Bounds on ground-state correlations in the Hubbard model on a chain with four-rings and four sites per cell at n = 3/4

Spin-½ electrons move on an infinite one-dimensional lattice with sites A, B, C and D in each cell. Each cell's bonds, with the far end's cell offset in brackets, are of three types:
  α: A–D, B–C
  β: C–D
  γ: C–D(1), D–C(1)
Coordination numbers are 1 for A and B, and 4 for C and D.

  H = −Σ_bonds t T_ij + Σ_sites U d_i,

with T_ij = Σ_σ (c†_iσ c_jσ + h.c.), n_i = n_i↑ + n_i↓ and d_i = n_i↑ n_i↓. Here t = 1 and U = 2. There are n = 3/4 electrons per site, or 3 per cell, and e is the ground-state energy per site. What can be proved about ⟨d(B0)⟩ and ⟨S(B0)·S(C0)⟩, with S_i the spin at i, and about other local means, in any ground state averaged over the translations and point symmetries of H? Sites are named by position, so B1 is site B of cell 1.

Bounds and proved ranges are rounded outwards (lower ends down, upper ends up). Percentages and ratios come from the printed numbers.

Averaging also over spin rotations changes none of the means bounded here. The state's expectation values (moments) have the given density, and obey four more kinds of constraint. Minimizing and maximizing a mean over all symmetric moments that do so is a semidefinite program, whose dual certifies the range.

Positivity: ⟨O†O⟩ ≥ 0 for every O on one bond, and for all linear combinations of the following. Operators are taken from windows: those of radius 0 to 2, counted in bonds, around the site C0 hold 1, 5 and 12 sites. The largest supplies c_i; b_i. That of radius 1 supplies S_i; {n_i, n_i²}; c_i c_i; c†_i c_j; c_i c_j; ñ_i c_j; S_i c_j; c†_i c_j c_j; S_i S_j; S_i c_l; ñ_i c_l. Here a pair i, j is a bond; l is two bonds from i; ñ_i = n_i − 1; b_iσ = (2n_i,−σ − 1)c_iσ. Adjoints and all spin components are included. Positivity is also imposed for all O on the sites A0 C0 D0, A0 D0 C1, C0 D0 C1 and C0 D1 C2. These involve 772 moments and give e ≥ −1.0090.

Energy: a ground state lies below every trial state. Uncorrelated sites, filled at random so as to minimize just the on-site terms, have energy 0. A Hartree–Fock state in a doubled cell (local spins up to 0.22, hardly any net spin) gives e ≤ −0.9138. Matrix-product states of bond dimension 16, 40 and 100 give e ≤ −0.9094, −0.9424 and −0.9559. So the moments' energy is held below −0.9559.

Stationarity: ⟨[H, O]⟩ = 0 for every number-conserving O. A search among O of low degree gave 27 independent equations with no new moments, raising the bound to −1.0038. Of five simple examples, the three most violated without stationarity follow. We write P_ij = c†_i↑ c†_i↓ c_j↓ c_j↑ + h.c., X_ij = Σ_σ (c†_iσ c_jσ + h.c.) n_i,−σ, Y_ij = Σ_σ (c†_iσ c_jσ + h.c.)(n_i,−σ − n_j,−σ)², S_ij = ½ c†_i σ c_j + h.c. (σ being the Pauli matrices) and R_kij = c†_k↑ c†_k↓ (c_i↓ c_j↑ + c_j↓ c_i↑) + h.c.
O = Σ_σ n_i,−σ c†_iσ c_jσ − h.c., with i = A0, j = D0, gives after merging equivalent terms
  4⟨d(A0)⟩ + ⟨X(A0,C0)⟩ − ⟨n(A0) n(D0)⟩ + 4⟨S(A0)·S(D0)⟩ + 2⟨P(A0,D0)⟩ + ⟨X(A0,D0)⟩ − ⟨X(D0,A0)⟩ + ⟨Y(A0,D0)⟩ + 2⟨X(A0,C1)⟩ = 0.
From the best trial state's unrounded means these terms are about 0.163, 0.092, −0.399, −0.801, 0.237, 0.303, −0.513, 0.772 and 0.144, with sum −0.002. Without stationarity, the moments found at the lowest and highest ⟨d(B0)⟩ make it −0.97 and 0.93.
O = Σ_σ c†_iσ c_jσ − h.c., with i = D0, j = A0, gives after merging equivalent terms
  −2⟨n(A0)⟩ + 2⟨n(C0)⟩ − ⟨T(A0,C0)⟩ − 2⟨X(A0,D0)⟩ + 2⟨X(D0,A0)⟩ − 2⟨T(A0,C1)⟩ = 0.
From the best trial state's unrounded means these terms are about −1.34, 1.66, −0.30, −0.61, 1.03 and −0.44, which cancel to two decimals. Without stationarity, the moments found at the lowest and highest ⟨d(B0)⟩ make it 0.88 and −0.96.
O = Σ_σ n_i,−σ c†_iσ c_jσ − h.c., with i = D0, j = A0, gives after merging equivalent terms
  4⟨d(C0)⟩ − ⟨n(A0) n(D0)⟩ + 4⟨S(A0)·S(D0)⟩ + 2⟨P(A0,D0)⟩ − ⟨X(A0,D0)⟩ + ⟨X(D0,A0)⟩ + ⟨Y(A0,D0)⟩ − 0.5⟨n(D0) T(A0,C0)⟩ + 2⟨S(D0)·S(A0,C0)⟩ + ⟨R(D0,A0,C0)⟩ − ⟨n(D0) T(A0,C1)⟩ + 4⟨S(D0)·S(A0,C1)⟩ + 2⟨R(D0,A0,C1)⟩ = 0.
From the best trial state's unrounded means these terms are about 0.53, −0.40, −0.80, 0.24, −0.30, 0.51, 0.77, −0.04, −0.38, 0.21, −0.01, −0.73 and 0.40, which cancel to two decimals. Without stationarity, the moments found at the lowest and highest ⟨d(B0)⟩ make it −0.09 and −0.19.

Stability: the state is a ground state of H − μN for some chemical potential μ, so ⟨O†[H − μN, O]⟩ ≥ 0. This is imposed for linear combinations of one-site operators from the window of radius 1. Since μ is unknown, they have to conserve N. For Hermitian O it is the sum rule ⟨[O, [H, O]]⟩ ≥ 0:
  O = d(B0) gives ⟨X(B0,C0)⟩ ≥ 0;
  O = n(B0) gives ⟨T(B0,C0)⟩ ≥ 0.

The table has the proved ranges as constraints are added, and then as some are weakened again.
constraints | ⟨d(B0)⟩ | ⟨S(B0)·S(C0)⟩ | seconds
single bonds and energy | 0.000 to 0.385 | −0.548 to 0.173 | <0.1
positivity and energy | 0.000 to 0.110 | −0.313 to −0.048 | 2
+ stationarity | 0.015 to 0.071 | −0.279 to −0.085 | 3
+ stability | 0.015 to 0.071 | −0.279 to −0.085 | 3
all four, with the mean-field ceiling −0.9138 | 0.010 to 0.100 | −0.302 to −0.029 | 3
no energy ceiling | 0.000 to 0.518 | −0.385 to 0.188 | 4
no energy ceiling and no stability | 0.000 to 0.590 | −0.386 to 0.188 | 3
For ⟨d(B0)⟩, stationarity narrows the range by 49%. With no ceiling it is 9.3 times as wide, and there stability cuts 12% of the range. For ⟨S(B0)·S(C0)⟩, stationarity narrows the range by 27%. With no ceiling it is 3.0 times as wide.

With all constraints, the proved ranges are these, beside uncertified values.
mean | bonds apart | proved range | best trial state | mean field
⟨n(B0)⟩ | 0 | 0.594 to 0.769 | 0.669 | 0.674
⟨n(C0)⟩ | 0 | 0.731 to 0.906 | 0.831 | 0.826
⟨d(B0)⟩ | 0 | 0.015 to 0.071 | 0.041 | 0.064
⟨d(C0)⟩ | 0 | 0.092 to 0.170 | 0.132 | 0.171
⟨T(C0,D0)⟩ | 1 | 0.334 to 0.918 | 0.708 | 0.666
⟨T(B0,C0)⟩ | 1 | 0.959 to 1.354 | 1.225 | 1.203
⟨T(C0,D1)⟩ | 1 | 0.528 to 0.940 | 0.678 | 0.761
⟨T(D0,D1)⟩ | 2 | −0.179 to 0.359 | 0.031 | 0.081
⟨S(B0)·S(C0)⟩ | 1 | −0.279 to −0.085 | −0.200 | −0.131
⟨S(C0)·S(D0)⟩ | 1 | −0.200 to 0.054 | −0.057 | −0.041
⟨S(C0)·S(D1)⟩ | 1 | −0.171 to 0.025 | −0.052 | −0.054
⟨n(C0) n(D0)⟩ | 1 | 0.395 to 0.855 | 0.633 | 0.625
⟨n(B0) n(C0)⟩ | 1 | 0.324 to 0.495 | 0.399 | 0.358
⟨n(C0) n(D1)⟩ | 1 | 0.401 to 0.813 | 0.640 | 0.608
⟨n(B0) n(D1)⟩ | 2 | 0.412 to 0.669 | 0.545 | 0.548
⟨P(C0,D0)⟩ | 1 | −0.089 to 0.162 | 0.047 | 0.054

The sign of the spin correlation is antiferromagnetic for ⟨S(B0)·S(C0)⟩, and left open for ⟨S(C0)·S(D0)⟩ and ⟨S(C0)·S(D1)⟩. The ranges prove, for instance, ⟨d(C0)⟩ > ⟨d(B0)⟩, ⟨T(B0,C0)⟩ > ⟨T(C0,D0)⟩ and ⟨T(B0,C0)⟩ > ⟨T(C0,D1)⟩. They exclude the mean-field value of ⟨d(C0)⟩. The energy itself is known to 5.0% of the 0.9559 gained over the uncorrelated sites: −1.0038 ≤ e ≤ −0.9559.